Two-electron density-matrix bounds for quartet CoSi, (11e, 8o)

The bond length is set to 2.10 Å. H is the Coulomb Hamiltonian of 11 electrons in the 8 natural orbitals of a ⁴A₂ CASSCF/def2-SVP solution, with 15 inner orbitals (9 a₁, 3 b₁, 3 b₂) kept full. This finite model is defined by its integrals in double precision, and its lower bounds say nothing about the continuum.

Orbitals (C2v labels; main atomic weights):
1 (a₁): σ; Si 3p 35%, Co 3d 29%, non-valence 10%
2 (a₁): σ on Si; Si 3s 76%, Co 3d 11%
3 (a₁): Co 3dδ
4 (b₁), 5 (b₂): π; Co 3d 60%, Si 3p 38%
6 (a₂): Co 3dδ
7 (b₁), 8 (b₂): π*; Si 3p 56%, Co 3d 40%

The determinant Φ with occupations |22221101⟩ and unpaired spins up lies at −1669.7775 hartree. E is H's lowest quartet eigenvalue, in millihartree (mEh) from there, and −E will be called the correlation energy. How closely does each positivity condition bound E, and what does it forbid?

Energy bounds are rounded outwards (lower ones down, upper ones up). The gaps and percentages that follow come from the printed numbers, and are rounded down where marked ≥.

⟨H⟩ is linear in the one- and two-electron density matrices (the moments), so its minimum under conditions that every state obeys is a lower bound, here certified in interval arithmetic. The minimizing moments are called the optimum. With annihilators a, occupations n = a†a and their total N, ⟨B†B⟩ ≥ 0 for any linear combination B of monomials aa (D), a†a† (Q) or a†a (G). For aaa (T1) or a†aa (T2), the three-electron terms cancel in ⟨B†B + BB†⟩ ≥ 0. With S_z = S = 3/2, the sum rules are ⟨X(N↑ − 7)⟩ = ⟨X(N↓ − 4)⟩ = ⟨XS₊⟩ = 0 for X = 1 or a†a. They fix 21 ↑↑, 28 ↑↓ and 6 ↓↓ electron pairs, and 0, 4 and 6 hole pairs. The 804 distinct moments fill blocks of these sizes.
operators | A₁ | A₂ | B₁ | B₂
D, Q, ΔS_z = 0 | 18 | 14 | 16 | 16
D, Q, ΔS_z = ±1 | 5 | 7 | 8 | 8
G, ΔS_z = 0 | 36 | 28 | 32 | 32
G, ΔS_z = ±1 | 18 | 14 | 16 | 16
T1, ΔS_z = ±1/2 | 54 | 58 | 56 | 56
T1, ΔS_z = ±3/2 | 11 | 17 | 14 | 14
T2, ΔS_z = ±1/2 | 186 | 182 | 184 | 184
T2, ΔS_z = ±3/2 | 54 | 58 | 56 | 56

Full CI (129 ⁴A₂ functions) gives a state Ψ with the leading weights |22212110⟩ 0.333, |22221101⟩ 0.333, |22201121⟩ 0.116, |22210112⟩ 0.116, |22211111⟩ 0.100, |22121210⟩ 0.00034 and occupations 2.000, 1.999, 1.999, 1.218, 1.218, 1.001, 0.783, 0.783. With such a weight, Φ may lie well above the Hartree–Fock determinant, which would make relative gaps look smaller. Another quartet lies only about 5.0 mEh higher, so an optimum may resemble a mixture of states more than Ψ. Ψ proves E ≤ −155.4907 and is numerically exact, so a lower bound's gap to that is its own slack. Among cheaper upper bounds, CISD (44 functions) gives −155.12 and CISDT (103 functions) gives −155.467, with excitations counted by orbital occupations.

In the ladder, Pauli caps each spin orbital at one electron. An eigenvalue is the least value of a condition's mean square over B with coefficients of norm 1, and the last column has those below −10⁻⁵ of the next two conditions, at each optimum.
conditions | E ≥ | gap | gap over −E | seconds | eigenvalues
D | −7365 | 7209.5093 | 4637% | 0.5 | Q −3.8, G −23
D+Pauli | −6765 | 6609.5093 | 4251% | 0.4 | Q −1.0, G −7.7
DQ | −712 | 556.5093 | 358% | 0.4 | G −0.78, T1 −0.32
DG | −184.7 | 29.2093 | 19% | 0.8 | Q −0.10, T1 −0.076
DQG | −158.71 | 3.2193 | 2.1% | 1.4 | T1 −0.043, T2 −0.040
DQG+T1 | −156.029 | 0.5383 | 0.35% | 2.3 | T2 −0.0011
DQG+T2 | −155.5726 | 0.0819 | 0.053% | 12 | T1 −0.00011
DQG+T1+T2 | −155.5669 | 0.0762 | 0.049% | 13 | –

D alone lets orbital 6 [Co 3dδ] hold 4.83 electrons, and Pauli closes 8.3% of the D gap.

The D+Pauli optimum violates Q, for example on orbital 6 [Co 3dδ]. For B = a†₆↑a†₆↓, B†B = (1−n₆↑)(1−n₆↓) = 1 − n₆↑ − n₆↓ + n₆↑n₆↓ has the rounded mean 0.000 in Ψ, but −1.000 in that optimum. In all, Q closes 92% of the D+Pauli gap. Imposing this inequality alone gives E ≥ −6733, or 0.5% of the gain from Q.

The DQ optimum violates G, for example on orbitals 4, 5 [π] and 7, 8 [π*]. Take B₁ = a†₇↑a₅↓ and B₂ = a†₄↑a₈↓.
rounded mean of | Ψ | DQ
B₁†B₁ = n₅↓(1−n₇↑) = n₅↓ − n₅↓n₇↑ | 0.000 | 0.046
B₂†B₂ = (1−n₄↑)n₈↓ = n₈↓ − n₄↑n₈↓ | 0.000 | −0.006
B₁†B₂ = a†₅↓a₇↑a†₄↑a₈↓ = −a†₄↑a†₅↓a₈↓a₇↑ | 0.000 | −0.225
The last column's −0.006 for B₂ is already impossible, and the cross term makes it worse. For B = B₁ + B₂, ⟨B†B⟩ = 0.046 − 0.006 − 2×0.225 = −0.410, against 0.000 in Ψ. In all, G closes 99.4% of the DQ gap. Imposing this 2×2 block alone gains next to nothing. All of G on these 4 orbitals gives E ≥ −672, or 7.2% of the gain from G.

The DG optimum violates Q, for example on orbitals 1 [σ], 2 [σ on Si], 5 [π] and 8 [π*]. Take B₁ = a†₁↓a†₂↑ and B₂ = a†₅↓a†₈↑.
rounded mean of | Ψ | DG
B₁†B₁ = (1−n₁↓)(1−n₂↑) = 1 − n₁↓ − n₂↑ + n₁↓n₂↑ | 0.000 | 0.006
B₂†B₂ = (1−n₅↓)(1−n₈↑) = 1 − n₅↓ − n₈↑ + n₅↓n₈↑ | 0.005 | −0.005
B₁†B₂ = a₂↑a₁↓a†₅↓a†₈↑ = a†₅↓a†₈↑a₂↑a₁↓ | 0.000 | 0.030
The last column's −0.005 for B₂ is already impossible, and the cross term makes it worse. For B = B₁ − B₂, ⟨B†B⟩ = 0.006 − 0.005 − 2×0.030 = −0.059, against 0.005 in Ψ. In all, Q closes 89% of the DG gap. Imposing this 2×2 block alone gives E ≥ −184.3, or 1.5% of the gain from Q. All of Q on these 4 orbitals gives E ≥ −178.5, or 24% of that gain.

The DQG optimum violates T1, for example on orbitals 3 [Co 3dδ], 4, 5 [π], 6 [Co 3dδ] and 7 [π*]. Take B₁ = a₇↑a₅↓a₃↓ and B₂ = a₇↑a₆↓a₄↓ (braces are anticommutators).
rounded mean of | Ψ | DQG
{B₁†, B₁} = n₃↓n₅↓n₇↑ + (1−n₃↓)(1−n₅↓)(1−n₇↑) = 1 − n₃↓ − n₅↓ − n₇↑ + n₃↓n₅↓ + n₃↓n₇↑ + n₅↓n₇↑ | 0.338 | 0.320
{B₂†, B₂} = n₄↓n₆↓n₇↑ + (1−n₄↓)(1−n₆↓)(1−n₇↑) | 0.005 | −0.004
{B₁†, B₂} = [n₇↑ + (1−n₇↑)]a†₃↓a†₅↓a₆↓a₄↓ = a†₃↓a†₅↓a₆↓a₄↓ | 0.011 | 0.065
The last column's −0.004 for B₂ is already impossible, and the cross term makes it worse. For B = B₁ − 3B₂, ⟨B†B + BB†⟩ = 0.320 − 9×0.004 − 6×0.065 = −0.106, against 0.317 in Ψ. In all, T1 closes 83% of the DQG gap. Imposing this 2×2 block alone gives E ≥ −158.67, or 1.5% of the gain from T1. All of T1 on these 5 orbitals gives E ≥ −157.306, or 52% of that gain.

The DQG optimum violates T2, for example on orbitals 3 [Co 3dδ], 4, 5 [π], 6 [Co 3dδ] and 8 [π*]. Take B₁ = a†₃↓a₈↑a₆↓ and B₂ = a†₄↓a₈↑a₅↓.
rounded mean of | Ψ | DQG
{B₁†, B₁} = (1−n₃↓)n₆↓n₈↑ + n₃↓(1−n₆↓)(1−n₈↑) = n₃↓ − n₃↓n₆↓ − n₃↓n₈↑ + n₆↓n₈↑ | 0.339 | 0.367
{B₂†, B₂} = (1−n₄↓)n₅↓n₈↑ + n₄↓(1−n₅↓)(1−n₈↑) | 0.006 | 0.004
{B₁†, B₂} = −[n₈↑ + (1−n₈↑)]a†₄↓a†₆↓a₅↓a₃↓ = −a†₄↓a†₆↓a₅↓a₃↓ | −0.011 | −0.065
In the last column the cross term's size exceeds the Cauchy–Schwarz limit √(0.367×0.004) = 0.038. For B = B₁ + 4B₂, ⟨B†B + BB†⟩ = 0.367 + 16×0.004 − 8×0.065 = −0.089, against 0.347 in Ψ. In all, T2 closes 97% of the DQG gap. Imposing this 2×2 block alone gains next to nothing. All of T2 on these 5 orbitals gives E ≥ −157.98, or 23% of the gain from T2.

The DQG+T1 optimum violates T2, for example on orbitals 1 [σ], 2 [σ on Si], 4, 5 [π] and 7, 8 [π*]. Take B₁ = a†₂↑a₈↓a₅↓, B₂ = a†₂↑a₇↓a₄↓ and B₃ = a†₂↑a₂↓a₁↓.
rounded mean of | Ψ | DQG+T1
{B₁†, B₁} = (1−n₂↑)n₅↓n₈↓ + n₂↑(1−n₅↓)(1−n₈↓) = n₂↑ − n₂↑n₅↓ − n₂↑n₈↓ + n₅↓n₈↓ | 0.53994 | 0.53846
{B₂†, B₂} = (1−n₂↑)n₄↓n₇↓ + n₂↑(1−n₄↓)(1−n₇↓) | 0.53994 | 0.53846
{B₃†, B₃} = n₁↓(1−n₂↑)n₂↓ + (1−n₁↓)n₂↑(1−n₂↓) | 0.00018 | 0.00049
{B₁†, B₂} = [(1−n₂↑) + n₂↑]a†₅↓a†₈↓a₇↓a₄↓ = a†₅↓a†₈↓a₇↓a₄↓ | −0.00019 | −0.00008
{B₁†, B₃} = [(1−n₂↑) + n₂↑]a†₅↓a†₈↓a₂↓a₁↓ = a†₅↓a†₈↓a₂↓a₁↓ | 0.00644 | 0.01491
{B₂†, B₃} = [(1−n₂↑) + n₂↑]a†₄↓a†₇↓a₂↓a₁↓ = a†₄↓a†₇↓a₂↓a₁↓ | −0.00644 | −0.01491
For B = B₁ − B₂ − 26B₃, the last column gives ⟨B†B + BB†⟩ = 0.53846 + 0.53846 + 676×0.00049 + 2×0.00008 − 52×0.01491 − 52×0.01491 = −0.14232, against 0.53218 in Ψ. In all, T2 closes 86% of the DQG+T1 gap. Imposing this 3×3 block alone gives E ≥ −155.993, or 7.8% of the gain from T2. All of T2 on these 6 orbitals gives E ≥ −155.936, or 20% of that gain.

The optima's moments, here and above, are uncertified. In this selection, n with no arrow counts both spins, and S is an orbital's spin.
rounded mean of | Ψ | DQG+T1+T2 | DQG+T1 | DQG | DQ
n₁ | 2.000 | 2.000 | 1.999 | 1.998 | 1.864
n₂ | 1.999 | 1.999 | 1.998 | 1.998 | 1.754
n₃ | 1.999 | 1.995 | 1.985 | 1.658 | 1.501
n₄, n₅ | 1.218 | 1.219 | 1.221 | 1.250 | 1.276
n₆ | 1.001 | 1.004 | 1.012 | 1.255 | 1.262
n₇, n₈ | 0.783 | 0.783 | 0.782 | 0.796 | 1.034
a†₇↑a†₇↓a₄↓a₄↑ | −0.196 | −0.196 | −0.196 | −0.187 | −0.027
a†₇↑a†₇↓a₂↓a₂↑ | −0.007 | −0.008 | −0.009 | −0.011 | −0.003
a†₄↑a†₄↓a₂↓a₂↑ | 0.004 | 0.004 | 0.005 | 0.006 | 0.002
S₄·S₇ | 0.137 | 0.137 | 0.137 | 0.127 | 0.107
S₄·S₆ | 0.075 | 0.075 | 0.074 | 0.041 | −0.059

So −155.5669 ≤ E ≤ −155.4907. CISD provably holds at least 155.12/158.71 ≥ 97.7% of the correlation energy by DQG, and 155.12/155.5669 ≥ 99.7% by DQG+T1+T2.